Anharmonic zero-point energy of ClPS

In dimensionless normal coordinates q ∈ ℝ³, without rotational and Coriolis terms, model ClPS by H = Σωᵢ(pᵢ² + qᵢ²)/2 + V₃ + V₄ + 0.005Σqᵢ⁶, with pᵢ = −i∂ᵢ. In cm⁻¹, ω₁ = 725 (P–S stretch), ω₂ = 450 (P–Cl stretch) and ω₃ = 223 (bend), and

V₃ = −33q₁³ + 11q₁q₂² − 13q₁q₂q₃ + 8.3q₁q₃² − 22q₂³ − 11q₂²q₃ − 3q₂q₃² − 3.9q₃³,
V₄ = 1.9q₁⁴ − 0.77q₁²q₂² − 2.1q₁²q₃² + 1.6(q₂⁴ + q₂³q₃) − 0.16q₂²q₃² + 0.16q₃⁴.

These are the leading terms, rounded, of a fit to B3LYP/def2-TZVPP gradients, and the sextic wall is added by hand. Bound the lowest eigenvalue E. All claims are about this model, not about experiment.

Bounds, including any figure marked "at least", are rounded outwards (lower ones down, upper ones up), and the threshold for t is rounded up. Widths and percentages come from the printed numbers.

The wall is needed. Without it, the potential along q = t(1, 0, 1) is 474t² − 28.6t³ − 0.04t⁴, negative beyond t = 16.3, so a wave packet moved out there has arbitrarily low energy.

The harmonic ground state has energy 699, plus ¾(1.9 + 1.6 + 0.16) + ¼(−0.77 − 2.1 − 0.16) = 1.9875 from V₄ and 0.028125 from the wall. So E ≤ 701.015625. At second order, V₃'s mean slopes lower this by 39.85²/1450 + 34.5²/900 + 11.35²/446 = 2.707, and its three-quantum states by 0.739 (0.376 from q₁³). The result, 697.570, is no bound.

For polynomials Wᵢ(q), ‖(∂ᵢ + Wᵢ)ψ‖² ≥ 0 says that pᵢ² ≥ ∂ᵢWᵢ − Wᵢ². So E ≥ L if the potential plus Σωᵢ(∂ᵢWᵢ − Wᵢ²)/2 − L is a sum of squares. A semidefinite program finds W and a Gram matrix of size 20, which are then made exact and checked. The slack is the distance from L to the best upper bound, 697.620, relative to the 3.40 by which the harmonic state lies above that.

terms in Wᵢ | coefficients | L | slack | time
linear | 12 | 528.3 | 4980% | 100 ms
linear, and qᵢ², qᵢ³ | 18 | 676.6 | 618% | 100 ms
any quadratic (without qᵢ³) | 30 | 683.5 | 415% | 100 ms
cubic in qᵢ and one other mode | 48 | 692.5 | 151% | 200 ms
any cubic | 60 | 697.41 | 6.2% | 200 ms

Ritz's method gives E ≤ 698.339 with up to 2 quanta (10 states), 697.622 with up to 4 quanta (35 states) and 697.620 with up to 6 quanta (84 states). Up to 14 quanta change none of these digits.

The last certificate's largest terms are

W₁ ≈ 0.999q₁ − 0.045q₁² − 0.04 + 0.009q₂² − 0.008q₂q₃
W₂ ≈ 1.001q₂ − 0.049 − 0.048q₂² − 0.025q₂q₃ − 0.01q₁q₃
W₃ ≈ 0.998q₃ − 0.043 − 0.017q₃² + 0.014q₁q₃ − 0.011q₁q₂

To first order, −33q₁³ calls for 3·(−33)/2175 = −0.046 as the coefficient of q₁² in W₁; the optimum has −0.045. The dual program is a relaxation: it minimizes the energy over moments of q that obey just these inequalities. The next table gives the fall in L when one Wᵢ alone is kept linear, and uncertified moments for linear W / cubic W / the best Ritz state.

mode | loss | ⟨q⟩ | ⟨q²⟩ | ⟨q⁴⟩
1 (725) | 69 | 0.021 / 0.055 / 0.055 | 0.696 / 0.506 / 0.506 | 52.98 / 0.66 / 0.77
2 (450) | 37 | 0.021 / 0.076 / 0.076 | 0.607 / 0.510 / 0.509 | 43.12 / 0.62 / 0.79
3 (223) | 6.8 | 0.006 / 0.051 / 0.051 | 0.736 / 0.506 / 0.506 | 44.78 / 0.77 / 0.77

Of the first row's slack, the second row (one-mode terms) removes 88%, and the fourth (those and pairs of modes) 97%. For this model of ClPS, 697.41 ≤ E ≤ 697.620, a width of 0.030% of E. The harmonic value 699 is too high by at least 1.3, and the second-order one is not excluded. With the wall raised from 0.005, the same methods give [697.55, 697.68] (width 0.13) at 0.015 and [697.72, 697.89] (width 0.17) at 0.05.

Gaps and ratios use the printed bounds unless stated. Intermediate decimals and uncertified values are each rounded from full precision. The final lower bound is the row 'any cubic', and needs its whole certificate, not just the terms printed.